12 repelling beads joined by 11 springs into a tree

Classical beads a to l move in a plane. Each of the springs ab, bc, bj, bk, bl, cd, de, ef, eg, eh, ei has the energy r²/2, and each of the 66 pairs of beads adds −ln r, r being their distance. Springs can cross. Enclose the lowest energy E₀.

Bounds are rounded outwards (lower ones down, upper ones up), the best c down, and energies in other dimensions up. Unless stated otherwise, gaps come from the printed bounds, and shares of the gap are rounded so that they add up.

For any w > 0, −ln r ≥ m(w) − wr²/2 with m = (1 + ln w)/2, and equality at w = 1/r². Giving each pair a weight w leaves Σ m(w) plus a quadratic form in the positions, with the matrix Ω = L − L(w), where L is the springs' graph Laplacian and L(w) that of the weights. So Ω ⪰ 0 proves E₀ ≥ Σ m(w).

Equal weights. The degrees are 1, 5, 2, 2, 5, 1, 1, 1, 1, 1, 1, 1, and det(λ − L) = λ(λ − 1)⁷(λ − 6)(λ³ − 9λ² + 18λ − 2). Its lowest nonzero root, 0.11798, must cover the eigenvalue 12w of L(w), so w = 0.009831 (rounded down) and E₀ ≥ −119.54.

Paths. There are 11, 22, 9, 8, 16 pairs at graph distances D = 1, 2, 3, 4, 5. Try w = c/D². By Cauchy–Schwarz a pair's r² is at most D times the sum of r² along a shortest path, so it loads each spring there by c/D, shared equally among such paths. The loads, divided by c, are
bc de: 1 + 5/2 + 5/3 + 8/4 + 16/5 = 10.3667
cd: 1 + 2/2 + 9/3 + 8/4 + 16/5 = 10.2
ab bj bk bl ef eg eh ei: 1 + 4/2 + 1/3 + 1/4 + 4/5 = 4.3833
Loads up to 1 keep Ω ⪰ 0, so c ≈ 0.09646. The unrounded c gives m ≈ −0.6693, −1.3624, −1.7679, −2.0556, −2.2787 and E₀ ≥ −106.16. Testing Ω directly allows c = 0.1275, for −96.95.

Free weights. E is convex in the Gram matrix of the beads, so its minimum in 11 dimensions is easy to find, and its unrounded distances give the best w, here rounded down.
pairs | D | r | w | m | r in 2D
ab bj bk bl ef eg eh ei | 1 | 1.846 | 0.293 | −0.1138 | 1.60–2.01
bc de | 1 | 3.643 | 0.0753 | −0.7931 | 3.69
cd | 1 | 3.494 | 0.0819 | −0.7511 | 3.52
ac cj ck cl df dg dh di | 2 | 4.889 | 0.0418 | −1.0874 | 4.13–5.55
aj ak al fg fh fi gh gi hi jk jl kl | 2 | 2.542 | 0.154 | −0.4354 | 1.81–3.20
bd ce | 2 | 7.137 | 0.0196 | −1.4661 | 7.20
ad cf cg ch ci dj dk dl | 3 | 8.276 | 0.0145 | −1.6168 | 7.50–9.04
be | 3 | 10.780 | 0.0086 | −1.8780 | 10.89
ae bf bg bh bi ej ek el | 4 | 11.874 | 0.00709 | −1.9745 | 11.13–12.72
af ag ah ai fj fk fl gj gk gl hj hk hl ij ik il | 5 | 12.951 | 0.00596 | −2.0613 | 11.13–14.59
Ω has the diagonal 0.158, 3.696, 1.598, 1.598, 3.696, 0.158, 0.158, 0.158, 0.158, 0.158, 0.158, 0.158, and exact elimination finds only the positive pivots 0.158, 0.528, 0.557, 0.423, 2.07, 0.003, 0.003, 0.002, 0.0004, 0.003, 0.002. So E₀ ≥ −83.70. Weights of 14 digits (0.01 s) give −83.62, and with the best of 150 descents in 2D,
−83.62 ≤ E₀ ≤ −82.29.

Relative to the spring energy, which the virial theorem fixes at 33, the gap is 113% with equal weights, 72% with paths, 44% with the best c and 4.0% with free weights. The relaxed optimum spans 7 dimensions (numerically), with Σx² = 390, 3.23, 3.23, 3.23, 3.23, 3.23, 3.23 along its principal axes. The trial has Σx² = 399, 13.5. Of the gap, from unrounded values, 0.4% is the quadratic form Ω, and the tangents lose 99.6%, led by the rows of aj (61.3%), ac (13.1%) and af (9.3%). The best energies found in 1D (−76.79) and in 3D (−83.27) obey the same bound.